A correlation in the repulsive lattice gas on the edge-decorated triangular lattice

The infinite edge-decorated triangular lattice has sites A, B, C and D in each cell (x,y). The bonds are A–B, A–B(−1,0), B–C, B–C(1,−1), B–D, B–D(0,−1) and their translates, where a bare letter means cell 0. Each site holds n = 0 or 1 particles. The Boltzmann weight has a factor (2/5)^(nᵢnⱼ) for each bond. Bound ⟨nᵢnⱼ⟩ on sites B and D(0,−1), averaged over the lattice's symmetries, in any periodic Gibbs state.

Bounds are rounded outwards (lower ones down, upper ones up), and the gaps between them come from the printed numbers.

Averaging over lattice symmetries keeps a state Gibbs. In a Gibbs state any finite set of free sites has Boltzmann probabilities given its boundary (the Dobrushin–Lanford–Ruelle equations), but the boundary's distribution is unknown. So any quantity's average lies between its least and greatest conditional mean, and terms that average to zero by symmetry may be added to it first. The tables give these conditional means, with one boundary state for each distinct row of means, and in each ⟨X⟩ is the wanted average.

Let site 0 = B be free, with the boundary 1 = A, 2 = A(1,0), 3 = C, 4 = C(1,−1), 5 = D, 6 = D(0,−1). Take X = (n₀n₁ + n₀n₂ + n₀n₃ + n₀n₄ + n₀n₅ + n₀n₆)/6.
boundary | odds 0:1 | X
000000 | 1:1 | 0
000001 | 5:2 | 1/21
000011 | 25:4 | 4/87
000111 | 125:8 | 4/133
001111 | 625:16 | 32/1923
011111 | 3125:32 | 80/9471
111111 | 15625:64 | 0.004
X is least at 000000, so ⟨X⟩ ≥ 0. X is greatest at 000001, so ⟨X⟩ ≤ 1/21.

Let sites 0 = B(−1,0) and 1 = A be free, with the boundary 2 = A(−1,0), 3 = C(−1,0), 4 = C(0,−1), 5 = D(−1,0), 6 = D(−1,−1), 7 = B. Take X = n₀n₁, Y = (n₀n₂ + n₀n₃ + n₀n₄ + n₀n₅ + n₀n₆ + n₁n₇)/6, V = n₁ and W = (n₂ + n₃ + n₄ + n₅ + n₆)/5. By symmetry ⟨X⟩ = ⟨Y⟩ and ⟨V⟩ = ⟨W⟩.
boundary | odds 00:01:10:11 | X | Y | V | W | X − (13/25)(X − Y) − (4/53)(V − W) | X − (7/17)(X − Y) − (2/49)(V − W)
000000 | 5:5:5:2 | 2/17 | 0 | 7/17 | 0 | 0.0254 | 106/2023
000001 | 25:10:25:4 | 1/16 | 7/192 | 7/32 | 0 | 0.032 | 0.043
000010 | 25:25:10:4 | 1/16 | 7/192 | 29/64 | 1/5 | 0.030 | 0.041
000011 | 125:50:50:8 | 8/233 | 58/699 | 58/233 | 1/5 | 0.056 | 0.052
000110 | 125:125:20:8 | 4/139 | 14/417 | 133/278 | 2/5 | 0.0254 | 0.028
000111 | 625:250:100:16 | 16/991 | 83/991 | 266/991 | 2/5 | 0.061 | 0.049
001110 | 625:625:40:16 | 8/653 | 14/653 | 0.4908 | 3/5 | 0.02527 | 0.020
001111 | 3125:1250:200:32 | 32/4607 | 0.072 | 0.278 | 3/5 | 0.065 | 0.047
011110 | 3125:3125:80:32 | 16/3181 | 0.0117 | 0.4962 | 4/5 | 0.031 | 0.020
011111 | 15625:6250:400:64 | 0.003 | 0.061 | 0.283 | 4/5 | 0.072 | 0.048
111110 | 15625:15625:160:64 | 0.002 | 0.006 | 0.498 | 1 | 0.042 | 0.024
111111 | 78125:31250:800:128 | 0.001 | 0.054 | 0.284 | 1 | 0.083 | 0.052
X − (13/25)(X − Y) − (4/53)(V − W) is least at 001110, so ⟨X⟩ ≥ 0.0252. X − (7/17)(X − Y) − (2/49)(V − W) is greatest at 000000, so ⟨X⟩ ≤ 106/2023.

Let sites 0 = A, 1 = B and 2 = A(1,0) be free, with the boundary 3 = B(−1,0), 4 = C, 5 = C(1,−1), 6 = D, 7 = D(0,−1), 8 = B(1,0). Take X = (n₀n₁ + n₁n₂)/2, Y = (n₁n₄ + n₁n₅ + n₁n₆ + n₁n₇)/4, V = (n₀ + n₂)/2 and W = (n₄ + n₅ + n₆ + n₇)/4. By symmetry ⟨X⟩ = ⟨Y⟩ and ⟨V⟩ = ⟨W⟩.
boundary | X | Y | V | W | X − (6/19)(X − Y) − (1/19)(V − W) | X − (7/18)(X − Y) − (3/70)(V − W)
000000 | 14/149 | 0 | 64/149 | 0 | 0.042 | 0.03901
000001 | 43/553 | 0 | 0.326 | 0 | 0.036 | 0.034
000010 | 14/299 | 49/1196 | 139/299 | 1/4 | 0.034 | 0.035
000011 | 43/1078 | 29/616 | 221/616 | 1/4 | 0.036 | 0.038
000110 | 7/337 | 49/1348 | 653/1348 | 1/2 | 679/25612 | 0.027
000111 | 86/4781 | 29/683 | 0.377 | 1/2 | 0.032 | 0.033
001110 | 28/3223 | 0.023 | 0.493 | 3/4 | 0.027 | 0.025
001111 | 0.008 | 87/3241 | 0.386 | 3/4 | 0.033 | 0.031
011110 | 0.004 | 0.012 | 0.497 | 1 | 0.033 | 0.029
011111 | 0.003 | 0.015 | 0.390 | 1 | 0.039 | 0.034
100001 | 58/1033 | 0 | 0.226 | 0 | 0.027 | 0.025
100011 | 0.030 | 0.054 | 0.254 | 1/4 | 0.037 | 0.039
100111 | 0.014 | 0.049 | 0.271 | 1/2 | 0.037 | 0.037
101111 | 0.006 | 0.032 | 0.279 | 3/4 | 0.039 | 0.036
111111 | 0.0024 | 0.0173 | 0.2832 | 1 | 0.045 | 0.039
X − (6/19)(X − Y) − (1/19)(V − W) is least at 000110, so ⟨X⟩ ≥ 679/25612. X − (7/18)(X − Y) − (3/70)(V − W) is greatest at 000000, so ⟨X⟩ ≤ 0.0391.

Using every such identity gives a linear program for the boundary states' probabilities. Each row below adds one set of free sites, which replaces any that it contains. Gaps are relative to |⟨nᵢnⱼ⟩|, which is 0.0312 at the last row's midpoint.
region added | unknowns | ⟨nᵢnⱼ⟩ ≥ | ⟨nᵢnⱼ⟩ ≤ | gap | time
each single site | 16 | 0.019 | 0.038 | 61% | 0.01 s
B(−1,0), A | 40 | 0.0288 | 0.0318 | 9.6% | 0.01 s
A, B, A(1,0) | 24 | 0.0300 | 0.0317 | 5.4% | <0.01 s
B(−1,0), C(−1,0), A | 64 | 0.0304 | 0.0317 | 4.2% | 0.03 s
D(−1,−1), B(−1,0), C(−1,0), A | 44 | 0.0304 | 0.0317 | 4.2% | 0.02 s
C(1,−1), A, B, C, A(1,0) | 44 | 0.03103 | 0.03135 | 1.0% | 0.03 s
D(0,−1), C(1,−1), A, B, C, A(1,0) | 40 | 0.03103 | 0.03135 | 1.0% | 0.04 s
D(0,−1), C(1,−1), A, B, C, D, A(1,0) | 13 | 0.03103 | 0.03135 | 1.0% | 0.02 s
D(−1,0), A, B, C, D, B(−1,1), C(−1,1), A(0,1) | 157 | 0.03103 | 0.03135 | 1.0% | 0.7 s
C(1,−1), D(−1,0), A, B, C, D, B(−1,1), C(−1,1), A(0,1) | 97 | 0.03103 | 0.03135 | 1.0% | 0.4 s

In row 8, the range is [0.0300, 0.0352] from one region and its own symmetries alone, [0.0305, 0.0314] with identities between single sites and [0.0310, 0.0314] with those between pairs. The largest shifts, in total variation, that each neighbour alone can cause in a site's distribution sum to as much as 6×3/14 ≈ 1.29, so Dobrushin's criterion does not apply. With the weight (2/5)^(nᵢnⱼ) changed to w^(nᵢnⱼ), row 8 gives [0.0058, 0.0059] at w = 1/6, [0.0119, 0.0121] at w = 1/4, [0.0771, 0.0776] at w = 3/5 and [0.1292, 0.1294] at w = 3/4.